Stark shift of fluoromethyl isocyanate at 5 kV/cm

Treat fluoromethyl isocyanate (SMILES O=C=NCF), with the dihedral F–C–N–C near 0°, as a rigid rotor with principal axes a, b and c, ignoring nuclear spin and any torsion or inversion (whose tunnelling can average away a component of a real dipole). Its calculated dipole (B3LYP/def2-SVPD) is 1.87 D along the a axis and 1.71 D along the b axis. With no angular momentum about the field, a state is a function of the field's direction n = (x, y, z) in the frame (a, b, c). In GHz, with its rounded rotational constants, a coupling of 0.5034 per D·kV/cm and L = −i n×∇ on the unit sphere,

H = 16.6 L_x² + 3.03 L_y² + 2.61 L_z² − 4.71x − 4.3y.

Bound its lowest eigenvalue E, and how well 5 kV/cm orients the dipole. All claims are about this model, not about experiment.

Bounds, including derived ones and any figure marked "at least", are rounded outwards (lower ones down, upper ones up), and the field term's minimum is rounded down. Gaps and percentages come from the printed bounds.

The field term alone gives E ≥ −6.37763. To use the kinetic energy, take Barta's bound E ≥ min Hψ/ψ with ψ = exp(k·n). The linear part of this local energy is (5.64k_x − 4.71)x + (19.21k_y − 4.3)y, when k_z = 0, and the rest is −16.6(n×k)_x² − 3.03(n×k)_y² − 2.61(n×k)_z². Cancelling the linear part, with k ≈ (0.835, 0.224, 0), proves E ≥ −2.95. The better choice k = (0.57, 0.19, 0) has

Hψ/ψ ≈ −1.4952x − 0.6501y − 0.0942x² + 0.5653xy − 0.848y² − 1.5837z².

Add 1.584(x² + y² + z² − 1), which is zero, and complete the squares:

1.49(x + 0.1897y − 0.5018)² + 0.6824(y − 0.2685)² + 0.000293z² − 2.0083.

Done in exact fractions, this gives E ≥ −2.009.

From above, k = (0.7, 0.21, 0) has |⟨n⟩| = coth 2|k| − 1/(2|k|) = 0.429460, with |k| = 0.730821, and energy (0.429460/0.730821)(2.82·0.7² + 9.605·0.21² − 4.71·0.7 − 4.3·0.21). Hence E ≤ −1.407.

For a convergent ladder, keep the spherical harmonics up to J, and within the rest replace the field term by its minimum, about −6.37763. That lowers H and leaves only shell J + 1 coupled; higher shells lie above 2.61(J + 2)(J + 3) − 6.37763. At J = 0 the coupled levels solve E = −4.71²/[3(−0.738 − E)] − 4.3²/[3(12.832 − E)], the rest of shell 1 lies at 13.252, and the bound is the least of all these.

J | lower | Ritz (upper) | gap/|E| | time
0 | −3.3 | 0 | 233% | 6 ms
1 | −1.445 | −1.356 | 6.3% | 4 ms
2 | −1.41859 | −1.41789 | 0.049% | 5 ms
3 | −1.4184905 | −1.4184886 | 0.00013% | 6 ms
4 | −1.4184903 | −1.4184902 | 7.0×10⁻⁶% | 6 ms

So the exponentials miss E by 42% from below and 0.81% from above, and the ladder passes them at J = 1 and J = 2. Second-order perturbation theory, −(4.71²/5.64 + 4.3²/19.21)/3 = −1.632, is too low by at least 0.21. Harmonic libration about the field, with quanta 5.770 and 10.83, gives half their sum less 6.37763, or 1.922, too high by at least 3.3. Taken alone, the dipole along a gives [−1.1456, −1.1455] and the dipole along b gives [−0.31767, −0.31766]; their sum is too low by at least 0.044.

E is concave in the field, and its slope against the relative field is −√(4.71² + 4.3²)⟨cos⟩, for the angle between dipole and field. At 4.95 and 5.05 kV/cm it is at least −1.39337 and −1.44378, against at most −1.41849 midway. So (−1.39337 + 1.41849)/0.01 ≤ √(4.71² + 4.3²)⟨cos⟩ ≤ (−1.41849 + 1.44378)/0.01, and for fluoromethyl isocyanate ⟨cos⟩ lies in [0.3938, 0.3966]. The last Ritz state has ⟨n⟩ = (0.42, 0.126, 0), uncertified, for a dipole along (0.739, 0.674, 0). The next eigenvalue of this H, 5.64 above E without a field, lies in [6.044085, 6.044086] by the last row's matrices, which is 7.46257 to 7.46258 above it.

Gaps and ratios use the printed bounds unless stated. Intermediate decimals and uncertified values are each rounded from full precision, but the libration estimate uses the printed ones. The comparisons with E use the table's best bounds, which are tighter than the worked exponentials'.